The ²M terms of g¹¹ with contact repulsion: a test of Hund's first rule by pair counting

Eleven spin-½ fermions occupy the 18 states of one l = 4 shell, without spin–orbit coupling. With n_λ the number of pairs of orbital angular momentum λ,
H = 100 n₀ + 26 n₂ + 16 n₄ + 14 n₆ + 20 n₈,
scaled and rounded from a contact repulsion. Bound E, the lowest of the 32 ²M terms, and compare it with the term that Hund's rules pick.

Bounds are rounded outwards (lower ones down, upper ones up), the certificate's collected terms down, and the distance to Hund's term up. Gaps and percentages come from the printed numbers.

Hund's term ⁸K occurs once and contains the determinant with m = 4, …, −4 up and m = 4, 3 down. That has n₀ = 2/9, n₁ = 11/3, n₂ = 10/9, n₃ = 77/9, n₄ = 2, n₅ = 121/9, n₆ = 26/9, n₇ = 58/3 and n₈ = 34/9, so E(⁸K) ≈ 199.11.

Minimizing ⟨H⟩ over mean n_λ ≥ 0, under conditions that every state obeys, bounds E from below. Of the 55 pairs, spin 1/2 makes Y = n₁ + n₃ + n₅ + n₇ = S(S + 1)/2 + 3·11·9/8 = 75/2 triplets. L = 9 fixes X = 2 n₁ + 6 n₂ + 12 n₃ + 20 n₄ + 30 n₅ + 42 n₆ + 56 n₇ + 72 n₈ at 90 + 11·9·20 = 2070. So E ≥ 245.0, at n₅ = 765/26, n₆ = 35/2 and n₇ = 105/13. The squares of the charge and spin multipoles of rank k ≤ 8 can't be negative: G_k = 11 + 2 Σ R_k n_λ ≥ 0 and G′_k = 33 + 2 (Σ_(λ odd) − 3 Σ_(λ even)) R_k n_λ ≥ 0, with the 6j symbol R_k = 9(−1)^λ{4 4 λ; 4 4 k}. The seven holes form pairs too. In a channel of w = 2λ + 1 (singlet) or 3(2λ + 1) (triplet) states, reordering the operators counts h_λ = n_λ + w(1 − 2·11/18) ≥ 0 of them, so n₀ ≥ 2/9, n₁ ≥ 2, n₂ ≥ 10/9, n₃ ≥ 14/3, n₄ ≥ 2, n₅ ≥ 22/3, n₆ ≥ 26/9, n₇ ≥ 10 and n₈ ≥ 34/9. With v particles unpaired (the seniority), the quasi-spin Casimir gives n₀ = (11 − v)(9 − v)/36. The levels divide into 1 with v = 3, 9 with v = 5 and 22 with v = 7, so n₀ ≤ 4/3.

Each step imposes the violated condition that raises the bound most. Only the closest runners-up are named, and bounds come from the unrounded minima.
1. Imposing n₈ ≥ 34/9 gives E ≥ 267.6, at n₅ ≈ 33.78, n₆ = 247/18, n₇ = 145/39 and n₈ = 34/9. In its place, n₀ ≥ 2/9 would give 264.1, n₂ ≥ 10/9 would give 258.3 and n₄ ≥ 2 would give 249.0.
2. Imposing n₀ ≥ 2/9 gives E ≥ 286.7, at n₀ = 2/9, n₅ = 869/26, n₆ = 27/2, n₇ = 53/13 and n₈ = 34/9. In its place, n₂ ≥ 10/9 would give 281.0, n₄ ≥ 2 would give 271.6 and G′₁ (which was −3.2) would give 269.1.
3. Imposing n₂ ≥ 10/9 gives E ≥ 300.1, at n₀ = 2/9, n₂ = 10/9, n₅ = 829/26, n₆ = 223/18, n₇ = 73/13 and n₈ = 34/9. In its place, n₄ ≥ 2 would give 290.7.
4. Imposing n₄ ≥ 2 gives E ≥ 304.1, at n₀ = 2/9, n₂ = 10/9, n₄ = 2, n₅ = 785/26, n₆ = 187/18, n₇ = 95/13 and n₈ = 34/9. In its place, n₁ ≥ 2 would give no gain.
5. Imposing n₁ ≥ 2 gains nothing, but moves the minimum to n₀ = 2/9, n₁ = 2, n₂ = 10/9, n₄ = 2, n₅ = 677/26, n₆ = 187/18, n₇ = 123/13 and n₈ = 34/9.
6. Imposing n₃ ≥ 14/3 gains nothing, but moves the minimum to n₀ = 2/9, n₁ = 2, n₂ = 10/9, n₃ = 14/3, n₄ = 2, n₅ ≈ 18.14, n₆ = 187/18, n₇ = 165/13 and n₈ = 34/9.
7. G₂ = 11 + (1540 n₀ + 1309 n₁ + 883 n₂ + 334 n₃ − 230 n₄ − 665 n₅ − 791 n₆ − 392 n₇ + 784 n₈)/770 is −11.4 there. Imposing G₂ ≥ 0 gains nothing, but moves the minimum to n₀ = 2/9, n₁ = 2, n₂ = 10/9, n₃ ≈ 12.06, n₄ = 2, n₅ ≈ 5.63, n₆ = 187/18, n₇ ≈ 17.81 and n₈ = 34/9.
8. G₃ = 11 − (770 n₀ + 539 n₁ + 167 n₂ − 191 n₃ − 365 n₄ − 245 n₅ + 119 n₆ + 392 n₇ − 196 n₈)/385 is −0.69 there. Imposing G₃ ≥ 0 gives E ≥ 305.1, at n₀ = 2/9, n₁ = 2, n₂ = 10/9, n₃ ≈ 11.88, n₄ = 2, n₅ ≈ 6.12, n₆ ≈ 10.22, n₇ ≈ 17.49 and n₈ ≈ 3.95. In its place, n₅ ≥ 22/3 would give no gain.
9. G′₄ = 33 − (6006 n₀ − 1001 n₁ − 897 n₂ + 949 n₃ − 1401 n₄ − 581 n₅ + 2163 n₆ + 784 n₇ + 588 n₈)/1001 is −8.35 there. Imposing G′₄ ≥ 0 gives E ≥ 307.8, at n₀ = 2/9, n₁ ≈ 2.47, n₂ = 10/9, n₃ ≈ 9.91, n₄ ≈ 3.87, n₅ ≈ 6.70, n₆ ≈ 8.52, n₇ ≈ 18.42 and n₈ = 34/9. In its place, n₅ ≥ 22/3 would give 306.2.
10. Imposing n₅ ≥ 22/3 gives E ≥ 307.9, at n₀ = 2/9, n₁ ≈ 2.72, n₂ = 10/9, n₃ ≈ 9.57, n₄ ≈ 3.42, n₅ = 22/3, n₆ ≈ 8.81, n₇ ≈ 17.88 and n₈ ≈ 3.94. In its place, G₄ (which was −1.3) would give 307.8.
Now all 25 hold. For a certificate, subtract the conditions with rounded multipliers, collect terms, and give all 55 pairs the lowest coefficient:
H ≥ H − 87.15 h₀ − 10.29 h₂ − 1.408 G₂ − 0.9446 G₃ − 0.32 G′₄ − 0.09818 h₅ + 15.36 (Y − 75/2) − 0.06148 (X − 2070)
≥ −453.656 + 13.843 n₀ + 13.845 n₁ + 13.849 n₂ + 13.846 n₃ + 13.847 n₄ + 13.846 n₅ + 13.847 n₆ + 13.846 n₇ + 13.846 n₈
≥ −453.656 + 55·13.843 ≥ 307.7. The unrounded certificate, which isn't printed, proves the stronger 307.9.

The best ²M vector in 222 determinants, with n_λ ≈ 0.22, 3.45, 1.27, 7.63, 3.64, 10.44, 6.94, 15.99, 5.44, gives E ≤ 319.2. Its excess of 11.5 over 307.7 comes from the certificate's terms (multiplier times value in the unrounded state), led by 0.9446·3.40 for G₃ (28%), 1.408·2.24 for G₂ (27%), 0.32·9.46 for G′₄ (26%), 10.29·0.154 for h₂ (14%) and 0.09818·3.10 for h₅ (3%). The linear program (3 ms) leaves a gap of 9.4% of 120.1, that vector's distance to ⁸K. For O cubic in the fermion operators, O†O + OO† ≥ 0 has no three-body part. These T1 and T2 conditions (0.1 s) raise the bound to 313.7 (gap 4.6%).
So 114.5 ≤ E − E(⁸K) ≤ 120.1, with the lower bound from the run with T1 and T2, whose own certificate isn't printed. The ²M terms obey Hund's first rule, as the sum rules already show.

Lower and upper bounds on the lowest term of each of these types, measured from ⁸K:
term | how many | linear program | + T1, T2 | at most
²H | 39 | 105.2 | 111.3 | 119.0
²I | 40 | 105.9 | 111.9 | 118.7
²K | 39 | 106.7 | 112.6 | 118.7
²L | 36 | 107.6 | 113.4 | 119.7
²M | 32 | 108.7 | 114.5 | 120.1
²N | 27 | 109.9 | 115.8 | 121.3
²O | 22 | 111.2 | 117.2 | 125.3
²Q | 17 | 112.7 | 118.8 | 125.6
²R | 13 | 114.3 | 120.5 | 124.1